Weighted clusters for the spin-1/2 Heisenberg model on a 1/5-depleted triangular lattice, J = (1, 0.5, −0.2, 1)

Spins 1/2 sit on an infinite triangular lattice with 1/5 of its sites removed. Its 2D cell has four sites (A1, A2, B1, B2), and B1(1,0) is B1 shifted by (1,0) cells. Each cell's nine bonds form four symmetry classes:
class 1, J₁ = 1: A1–B1, A1–B1(1,0), A2–B2, A2–B2(−1,0) (making chains)
class 2, J₂ = 0.5: A1–A2, A1–A2(1,0) (making chains)
class 3, J₃ = −0.2: B1–B2(0,−1) (making dimers)
class 4, J₄ = 1: A1–B2, A2–B1 (making dimers)
H = Σ J Sᵢ·Sⱼ counts each bond once, with ħ = 1. Bound the ground-state energy per site, e.

Bounds are rounded outwards (lower ones down, upper ones up). Unless stated otherwise, gaps and percentages come from the printed numbers.

Let c₁, c₂, c₃, c₄ be the means of ⟨S·S⟩ over each class. Then e = c₁ + 0.25 c₂ − 0.05 c₃ + 0.5 c₄. Adding angular momenta shows −c₃ ≥ −1/4 on a bond, 2c₁ ≥ −1 on a two-arm star (A1, B1, B1(1,0)), 2c₁ + c₄ ≥ −5/4 on a three-arm star (A1, B1, B2, B1(1,0)) and c₁ + c₂ + c₄ ≥ −3/4 on a triangle (A1, A2, B2). Multiplying by 0.05, 0.125, 0.25 and 0.25 and summing gives e ≥ −0.6375.

Any state bounds e from above. These repeat a unit along the given cell vectors, perhaps with commuting or disjoint gates on top, so that interval arithmetic can evaluate them on the infinite lattice.
optimized unit | repeated by | e ≤
four unentangled spins | (1,0) (0,1) | −0.325 + 10⁻⁶
four spins with 9 commuting gates exp(−iθSᶻSᶻ), one a bond, in local axes | (1,0) (0,1) | −0.4734
one 16-site cluster | (3,1) (1,−1) | −0.5104
one 16-site cluster joined by one 4-site gate | (3,−1) (1,1) | −0.5216

For Anderson's cluster bound, spread one cell's total couplings, 4 for c₁, 1 for c₂, −0.2 for c₃ and 2 for c₄, over the matching terms in a cluster, to make an operator W. Averaged over its symmetry copies, ⟨W⟩ = 4e in the ground state, so e ≥ λ/4 for its lowest eigenvalue λ. The weights can be tuned, and other terms added with weights that cancel over equivalent places, since neither changes that average. These are six of 49 clusters tried with tuned weights, each the best trade-off of bound and simplicity in its size range, except III, picked as a weaker contrast:
I, a class-1 bond with four of its six neighbours: A1, B1, A2, A1(−1,0), B2(0,−1), A2(1,0)
II, a triangle with five of its six neighbours: A1, A2, B2, A2(1,0), B1, A1(−1,0), B2(−1,0), B1(0,1)
III, a class-3 bond with its six neighbours: B1, B2(0,−1), A2, A1(0,−1), A1, A1(−1,0), A2(0,−1), A2(1,−1)
IV, A1 with its five neighbours and five further sites: A1, B2, B1(0,1), A2, A2(1,0), B1, B1(1,0), A1(1,0), A1(−1,0), B2(1,0), B2(−1,0)
V, A1 with its five neighbours and seven further sites: A1, B2, B1(0,1), A2, A2(1,0), B1, B1(1,0), A1(1,0), A1(−1,0), B2(1,0), B2(−1,0), B1(−1,0), B1(2,0)
VI, a hexagon with its ten neighbours: A1, B1, B2(0,−1), A2(1,−1), B2(1,−1), B1(1,0), B2, B1(1,−1), A2, A1(0,−1), A2(1,0), A1(1,−1), A1(1,0), A1(−1,0), A2(0,−1), A2(2,−1)

The table has certified lower bounds on e, with the number of free weights in brackets. The gap is from a row's best bound to the best trial state's energy, relative to that energy's magnitude, 0.5216.
cluster | sites | bonds by class | equal weights | tuned weights | added pair terms | added four-site terms | gap | seconds
I | 6 | 2+3+1+1 | −0.6363 | −0.5699 (3) | −0.5616 (5) | −0.5612 (11) | 7.6% | <0.1
II | 8 | 5+3+1+3 | −0.5853 | −0.5596 (8) | −0.5527 (13) | −0.5520 (56) | 5.8% | 0.2
III | 8 | 4+4+1+2 | −0.5662 | none free | none free | none free | 8.6% | <0.1
IV | 11 | 8+4+1+5 | −0.5736 | −0.5393 (6) | −0.5392 (12) | −0.5388 (108) | 3.3% | 32
V | 13 | 10+4+1+5 | −0.5509 | −0.5354 (7) | −0.5339 (20) | not run | 2.4% | 2
VI | 16 | 12+8+2+6 | −0.5487 | −0.5394 (4) | −0.5370 (9) | not run | 3.0% | 23
On V, tuned weights close 53% of the gap from −0.5509 and added pair terms 5.1%. The 13 sites of V beat the 16 of VI by 0.0031.

Number the sites of V from 1 to 13. Each row's terms share its weight evenly.
for | terms | equal weight | mean in a ground state of that W | tuned weight
c₁ | 1–6, 1–7 | 0.8 | −0.379 | 1.3
c₁ | 2–4, 2–5 | 0.8 | −0.326 | 1.21
c₁ | 4–11, 5–10 | 0.8 | −0.469 | 0.39
c₁ | 6–9, 7–8 | 0.8 | −0.302 | 0.87
c₁ | 8–13, 9–12 | 0.8 | −0.523 | 0.23
c₂ | 1–4, 1–5 | 0.5 | 0.178 | 0.72
c₂ | 4–9, 5–8 | 0.5 | 0.169 | 0.28
c₃ | 2–3 | −0.2 | 0.169 | −0.2
c₄ | 1–2 | 0.4 | −0.398 | 0.76
c₄ | 4–6, 5–7 | 0.8 | −0.385 | 1.02
c₄ | 8–10, 9–11 | 0.8 | −0.346 | 0.22
Equal weights let c₁ be −0.523 on 8–13 but −0.302 on the equivalent 6–9. Tuning gives these two terms the weights 0.12 and 0.44, and both means become −0.371 in a mixture of the tuned W's lowest states. For total Sᶻ = 1/2, 3/2, 5/2, 7/2, 9/2, W's lowest levels are −2.1414, −2.1414, −1.9550, −1.7122, −1.0506, and no other sector goes below the least of them. With these rounded weights, interval Cholesky factorization proves W ≥ −2.1414, so e ≥ −0.5354.

That optimum still tells apart operators that the lattice makes equivalent. Added terms equalize the sets (a), (b) and (c) in turn, each the best of up to four tried, using six of the 13 further free weights.
set | added terms | mean just before its turn | weight
(a) | S·S on 6–13, 7–12 | 0.109 | −0.06
(a) | S·S on 10–11 | 0.165 | 0.06
(b) | S·S on 2–6, 2–7 | 0.207 | −0.49
(b) | S·S on 6–11, 7–10 | 0.208 | 0.31
(b) | S·S on 10–13, 11–12 | 0.216 | 0.18
(c) | S·S on 1–10, 1–11 | −0.139 | 0.1
(c) | S·S on 2–8, 2–9 | −0.147 | −0.11
(c) | S·S on 4–7, 5–6 | −0.143 | −0.08
(c) | S·S on 4–12, 5–13 | −0.130 | 0.09
The eleven earlier weights are now 1.06, 1.45, 0.47, 0.8, 0.22, 0.76, 0.24, −0.2, 0.78, 1.01, 0.21. With this rounding, W ≥ −2.1359, so e ≥ −0.5340, a gain of 0.0014. With unrounded weights, the three steps bring 67%, 15% and 18% of the gain. The table's −0.5339 comes from a separate certificate, with all 20 free weights tuned to seven decimals.

The best lower bound is the table's entry for V with added pair terms, whose certificate isn't printed. So −0.5339 ≤ e ≤ −0.5216, which is 0.1966 to 0.2089 below the unentangled state's −0.325. Diagonalizing 20 sites with periods (2,1) (1,−2) gives an uncertified −0.5301.
uncertified mean | optimum of cluster V | best trial state | difference × coefficient in e
c₁ | −0.3666 | −0.3341 | 0.0325
c₂ | 0.2068 | 0.1994 | −0.0019
c₃ | 0.1255 | 0.0000 | 0.0063
c₄ | −0.4252 | −0.4748 | −0.0248
The last column adds up to 0.0121, which differs from cluster V's gap of 0.0123 owing to rounding.

Retuning cluster V, without added terms, at other values of J₄ gives these bounds, beside its uncertified means:
J₄ | e ≥ | c₁ | c₂ | c₃ | c₄
0.25 | −0.4812 | −0.45 | −0.17 | 0.16 | 0.13
0.5 | −0.4732 | −0.45 | −0.02 | 0.16 | −0.04
0.75 | −0.4920 | −0.42 | 0.15 | 0.16 | −0.26
1.25 | −0.5945 | −0.32 | 0.20 | 0.10 | −0.52
1.5 | −0.6640 | −0.27 | 0.19 | 0.08 | −0.59
2 | −0.8215 | −0.19 | 0.15 | 0.05 | −0.66
Used as a trial state at another J₄, the original ground state has energy e + (0.5 c₄)(J₄ − 1), which can't be below that row's bound. Since e ≤ −0.5216, J₄ = 1.5 gives c₄ ≥ (−0.6640 + 0.5216)/0.25 ≥ −0.570 and J₄ = 0.75 gives c₄ ≤ (−0.4920 + 0.5216)/(−0.125) ≤ −0.236.